Which solvable potential comes closest to the Hellmann pseudopotential?

In the continuum in three dimensions, H = −½∇² + V(r) in atomic units, with V(r) = −1/r + 20e^(−0.1r)/r. With n radial nodes, bound the levels (n = 0, ℓ = 0), (n = 0, ℓ = 1), (n = 1, ℓ = 0) and (n = 1, ℓ = 1) by pointwise comparison with solvable potentials. Errors, in brackets, are relative to the binding energy.

Bounds are rounded outwards (lower ones down, upper ones up). Errors and the gap come from the printed numbers.

Let U be V plus the centrifugal term. If U − W ≥ c everywhere, min–max puts each level above c plus W's level, and U − W ≤ c puts it below. Each c is proved in interval arithmetic, for rounded parameters. Only some of the forms tried are listed. On each side the last is the best, leaving aside any that barely improves on a simpler one. Errors are measured from the middle of the node count's interval.

For n = 0, ℓ = 0, U = −1/r + 20e^(−0.1r)/r, and a validated node count gives −0.0146416 < E < −0.0146415.
- The Coulomb form, W = ½[s(s − 1)/r² − b/r], has the level ½[−b²/(2n + 2s)²]. With s = 1 and b = 0.0414: W = −0.0207/r and U − W ≥ −0.01698, tightest at r ≈ 48. Adding ½[−(0.0414/2)²] ≈ −0.00021 gives E ≥ −0.0172 (17%).
- The Morse form, W = ½[α²b²(e^(−2α(r − s)) − 2e^(−α(r − s)))], has the level ½[−α²(b − n − ½)²] if b > n + ½, on the whole line, which only lowers it. With α = 0.052, s = 47.5 and b = 2.27: W = 0.0069667208[e^(−0.104(r − 47.5)) − 2e^(−0.052(r − 47.5))] and U − W ≥ −0.0104664, tightest at r ≈ 41 and 59. Adding ½[−(0.052·1.77)²] ≈ −0.0042357 gives E ≥ −0.014703 (0.42%).
- From below, the search found no gain from moving s away from 1 in the Coulomb form.
- The pseudoharmonic form, W = ½[s(s − 1)/r² + b²r²], has the level ½[b(4n + 2s + 1)]. With s = 12.4 and b = 0.0043: W = 70.68/r² + 0.000009245r² and U − W ≤ −0.06802, tightest at r ≈ 55. Adding ½[0.0043·25.8] ≈ 0.05547 gives E ≤ −0.0125 (15%).
- The Pöschl–Teller form, W = ½[α²s(s − 1)/sinh²(αr) − α²b(b + 1) sech²(αr)], has the level ½[−α²(b − s − 2n)²] if b > s + 2n. With α = 0.02, s = 12.7 and b = 21: W = 0.029718/sinh²(0.02r) − 0.0924 sech²(0.02r) and U − W ≤ 0, tightest at r ≈ 51 and ∞. Adding ½[−(0.02·8.3)²] ≈ −0.013778 gives E ≤ −0.01377 (6.0%).
The gap is 6.4%. This is how far the two best curves lie from U:
r | 36 | 44 | 54 | 66 | 79
probability inside r | 2% | 15% | 50% | 86% | 98%
Morse, below | 0.00017 | 0.00001 | 0.00001 | 0.00003 | 0.00035
Pöschl–Teller, above | 0.00373 | 0.00069 | 0.00010 | 0.00160 | 0.00363

For n = 0, ℓ = 1, U = −1/r + 20e^(−0.1r)/r + 1/r², and a validated node count gives −0.0142743 < E < −0.0142742.
- Coulomb, with s = 2 and b = 0.164: W = 1/r² − 0.082/r and U − W ≥ −0.0157, tightest at r ≈ 49. Adding ½[−(0.164/4)²] ≈ −0.00084 gives E ≥ −0.0166 (16%).
- Pöschl–Teller, with α = 0.0059, s = 2 and b = 30.5: W = 0.00003481/sinh²(0.0059r) − 0.01672185375 sech²(0.0059r) and U − W ≥ −0.00196, tightest at r ≈ 49 and 410. Adding ½[−(0.0059·28.5)²] ≈ −0.01414 gives E ≥ −0.0161 (13%).
- Morse, with α = 0.05, s = 48.1 and b = 2.39: W = 0.007140125[e^(−0.1(r − 48.1)) − 2e^(−0.05(r − 48.1))] and U − W ≥ −0.00987, tightest at r ≈ 42 and 64. Adding ½[−(0.05·1.89)²] ≈ −0.0044651 gives E ≥ −0.014336 (0.43%).
- Pöschl–Teller, with α = 0.02, s = 12.8 and b = 21: W = 0.030208/sinh²(0.02r) − 0.0924 sech²(0.02r) and U − W ≤ 0.000044, tightest at r ≈ 51 and ∞. Adding ½[−(0.02·8.2)²] ≈ −0.013448 gives E ≤ −0.01340 (6.1%).

For n = 1, ℓ = 0, U = −1/r + 20e^(−0.1r)/r, and a validated node count gives −0.010701 < E < −0.010700.
- Coulomb, with s = 1 and b = 0.166: W = −0.083/r and U − W ≥ −0.01568, tightest at r ≈ 49. Adding ½[−(0.166/4)²] ≈ −0.00086 gives E ≥ −0.0166 (55%).
- Pöschl–Teller, with α = 0.0077, s = 1 and b = 23.3: W = −0.01678470255 sech²(0.0077r) and U − W ≥ −0.00279, tightest at r ≈ 50 and 280. Adding ½[−(0.0077·20.3)²] ≈ −0.01222 gives E ≥ −0.0151 (41%).
- Morse, with α = 0.045, s = 48.2 and b = 2.99: W = 0.00905185125[e^(−0.09(r − 48.2)) − 2e^(−0.045(r − 48.2))] and U − W ≥ −0.008606, tightest at r ≈ 40 and 81. Adding ½[−(0.045·1.49)²] ≈ −0.002248 gives E ≥ −0.01086 (1.5%).
- Pöschl–Teller, with α = 0.016, s = 12.5 and b = 22.6: W = 0.0184/sinh²(0.016r) − 0.06827008 sech²(0.016r) and U − W ≤ 0.00004, tightest at r ≈ 65 and ∞. Adding ½[−(0.016·8.1)²] ≈ −0.00840 gives E ≤ −0.0083 (22%).
- Kratzer, with s = 15.1 and b = 7.88: W = 106.455/r² − 3.94/r and U − W ≤ 0.02055, tightest at r ≈ 15 and 68. Adding ½[−(7.88/32.2)²] ≈ −0.02994 gives E ≤ −0.0093 (13%).
- The Eckart form, W = ½[s(s − 1)α²/sinh²(αr) − bα coth(αr)], has the level ½[−b²/(2n + 2s)² − α²(n + s)²] if b > 2α(n + s)². With α = 0.0092, s = 15.9 and b = 9.99: W = 0.0100260312/sinh²(0.0092r) − 0.045954 coth(0.0092r) and U − W ≤ 0.045966, tightest at r ≈ 18, 63 and ∞. Adding ½[−(9.99/33.8)² − 0.15548²] ≈ −0.0557655 gives E ≤ −0.00979 (8.5%).

For n = 1, ℓ = 1, U = −1/r + 20e^(−0.1r)/r + 1/r², and a validated node count gives −0.010447 < E < −0.010446.
- Coulomb, with s = 2 and b = 0.359: W = 1/r² − 0.1795/r and U − W ≥ −0.01372, tightest at r ≈ 50. Adding ½[−(0.359/6)²] ≈ −0.00179 gives E ≥ −0.0156 (49%).
- Pöschl–Teller, with α = 0.0097, s = 2 and b = 18.6: W = 0.00009409/sinh²(0.0097r) − 0.0171507252 sech²(0.0097r) and U − W ≥ −0.00365, tightest at r ≈ 52 and 200. Adding ½[−(0.0097·14.6)²] ≈ −0.01003 gives E ≥ −0.0137 (31%).
- Morse, with α = 0.044, s = 48.7 and b = 3: W = 0.008712[e^(−0.088(r − 48.7)) − 2e^(−0.044(r − 48.7))] and U − W ≥ −0.00842, tightest at r ≈ 41 and 81. Adding ½[−(0.044·1.5)²] ≈ −0.002178 gives E ≥ −0.01060 (1.5%).
- Pöschl–Teller, with α = 0.017, s = 12.6 and b = 22.1: W = 0.02112012/sinh²(0.017r) − 0.073768695 sech²(0.017r) and U − W ≤ 0, tightest at r ≈ 62 and ∞. Adding ½[−(0.017·7.5)²] ≈ −0.00813 gives E ≤ −0.0081 (22%).
- Kratzer, with s = 15.2 and b = 7.95: W = 107.92/r² − 3.975/r and U − W ≤ 0.02096, tightest at r ≈ 68. Adding ½[−(7.95/32.4)²] ≈ −0.03010 gives E ≤ −0.0091 (13%).
- Eckart, with α = 0.009, s = 15.9 and b = 9.82: W = 0.009594855/sinh²(0.009r) − 0.04419 coth(0.009r) and U − W ≤ 0.044237, tightest at r ≈ 64 and ∞. Adding ½[−(9.82/33.8)² − 0.1521²] ≈ −0.053772 gives E ≤ −0.00953 (8.8%).

By these comparisons, the step from (n = 0, ℓ = 1) up to (n = 1, ℓ = 0) is between 0.0025 and 0.0046, which proves their order.